The order of the levels of a Coulomb potential with an exponential well

In the continuum in three dimensions, H = −½∇² + V(r) in atomic units, with V(r) = −1/r − 2e^(−0.25r). A level's label starts with its number of radial nodes plus ℓ + 1. In what order do the lowest levels come, and how short a proof does each step have?

Bounds are rounded outwards (lower ones down, upper ones up), and each staircase's heights away from the curve that it bounds, sometimes with an extra margin. Gaps between levels come from the printed numbers.

At a fixed energy ε, w = √r times the radial function obeys w″ = Qw in the variable ln r, with Q = (ℓ + ½)² + 2r²(V − ε). By Sturm's theorem its zeros count the sector's levels below ε, and raising Q can only remove zeros. So a staircase above Q can prove that one level is below ε, and a staircase below Q that the next is above. The table lists consecutive levels from a validated integration, with the running number of states, not counting spin. It then gives the gap to the next level, between the middles of their intervals and relative to the lower one's binding energy, a separating ε, and the fewest steps found for the two staircases, with at most 60 each and round radii.

level | E between | states | gap | ε | steps
1s | −1.983 and −1.982 | 1 | 43% | −1.4 | 5 + 3
2p | −1.126 and −1.125 | 4 | 14% | −1.05 | 14 + 23
2s | −0.9728 and −0.9727 | 5 | 26% | −0.8 | 12 + 5
3d | −0.7189 and −0.7188 | 10 | 16% | −0.66 | 12 + 17
3p | −0.6038 and −0.6037 | 13 | 15% | −0.56 | 28 + 40
3s | −0.5106 and −0.5105 | 14 | 12% | −0.47 | 50 + 15
4f | −0.4486 and −0.4485 | 21 | 17% | −0.41 | 12 + 19
4d | −0.3744 and −0.3743 | 26 | 18% | −0.34 | 23 + 31
4p | −0.3068 and −0.3067 | 29 | – | – | –

Two of these pairs of staircases are written out below. On a step of height ±k², let a be k times its length in ln r. Then y = w′/w becomes k(y + k tanh a)/(k + y tanh a) for +k², and k(y − k tan a)/(k + y tan a) for −k². A finite first step starts w at y = k, and the last step adds a zero if it's entered with y < −k. A wall is an infinitely high step, which starts w at zero or ends the count. Each row gives the radius where a step ends, its height (proved in interval arithmetic), a, the new y and the zeros so far. The proof itself uses unrounded a and y.

For 2s < −0.8, Q = 0.25 − 2r + 1.6r² − 4r²e^(−0.25r), and a staircase above Q must give at least two zeros:
r | height | a | y | zeros
0.135 | 0.26 | – | 0.5099 | 0
0.275 | −0.06 | 0.1743 | 0.3416 | 0
0.4 | −0.46 | 0.2541 | 0.1463 | 0
0.55 | −0.87 | 0.2970 | −0.1328 | 0
0.71 | −1.42 | 0.3043 | −0.5255 | 0
0.95 | −2.05 | 0.4169 | −1.385 | 0
2.1 | −3.05 | 1.385 | 3.315 | 1
3.6 | −7.29 | 1.455 | −1.723 | 1
4.3 | −4 | 0.3554 | −3.624 | 1
5.2 | 3.64 | 0.3626 | −8.710 | 1
7.6 | 42.91 | 2.486 | 7.225 | 2
∞ | wall | – | – | 2

For 3d > −0.8, Q = 6.25 − 2r + 1.6r² − 4r²e^(−0.25r), and a staircase below Q must give no zeros:
r | height | a | y | zeros
1.3 | 1.46 | – | 1.208 | 0
1.9 | −0.76 | 0.3308 | 0.6158 | 0
4.3 | −2.39 | 1.263 | −1.884 | 0
5.6 | 1.99 | 0.3726 | −2.635 | 0
∞ | 14.29 | – | k ≈ 3.780 | 0

For 3d < −0.66, Q = 6.25 − 2r + 1.32r² − 4r²e^(−0.25r), and a staircase above Q must give at least one zero:
r | height | a | y | zeros
1 | 6.26 | – | 2.502 | 0
1.4 | 2.46 | 0.5277 | 1.841 | 0
1.75 | 0.52 | 0.1609 | 1.390 | 0
2.05 | −1.11 | 0.1667 | 0.9922 | 0
2.35 | −2.37 | 0.2103 | 0.5834 | 0
2.7 | −3.43 | 0.2571 | 0.08906 | 0
3.9 | −4.37 | 0.7687 | −1.856 | 0
4.4 | −2.77 | 0.2008 | −2.839 | 0
5 | 0.6 | 0.09902 | −4.329 | 0
5.9 | 8.55 | 0.4840 | −9.012 | 0
8.4 | 48.03 | 2.448 | 7.772 | 1
∞ | wall | – | – | 1

For 3p > −0.66, Q = 2.25 − 2r + 1.32r² − 4r²e^(−0.25r), and a staircase below Q must give at most one zero:
r | height | a | y | zeros
0.4 | 1.08 | – | 1.039 | 0
0.6 | 0.28 | 0.2146 | 0.8134 | 0
0.76 | −0.42 | 0.1532 | 0.5976 | 0
0.9 | −1.07 | 0.1749 | 0.3764 | 0
1.05 | −1.79 | 0.2062 | 0.09110 | 0
1.2 | −2.52 | 0.2120 | −0.2475 | 0
1.35 | −3.25 | 0.2123 | −0.6555 | 0
1.5 | −3.97 | 0.2099 | −1.161 | 0
1.7 | −4.9 | 0.2771 | −2.105 | 0
2 | −6.18 | 0.4040 | −4.966 | 0
4.2 | −9.07 | 2.234 | −0.3585 | 1
4.7 | −7.56 | 0.3093 | −1.291 | 1
5.1 | −5.28 | 0.1877 | −1.933 | 1
5.6 | −2.69 | 0.1534 | −2.674 | 1
6.2 | 1.51 | 0.1251 | −3.458 | 1
7.1 | 7.95 | 0.3822 | −4.395 | 1
∞ | 20.41 | – | k ≈ 4.518 | 1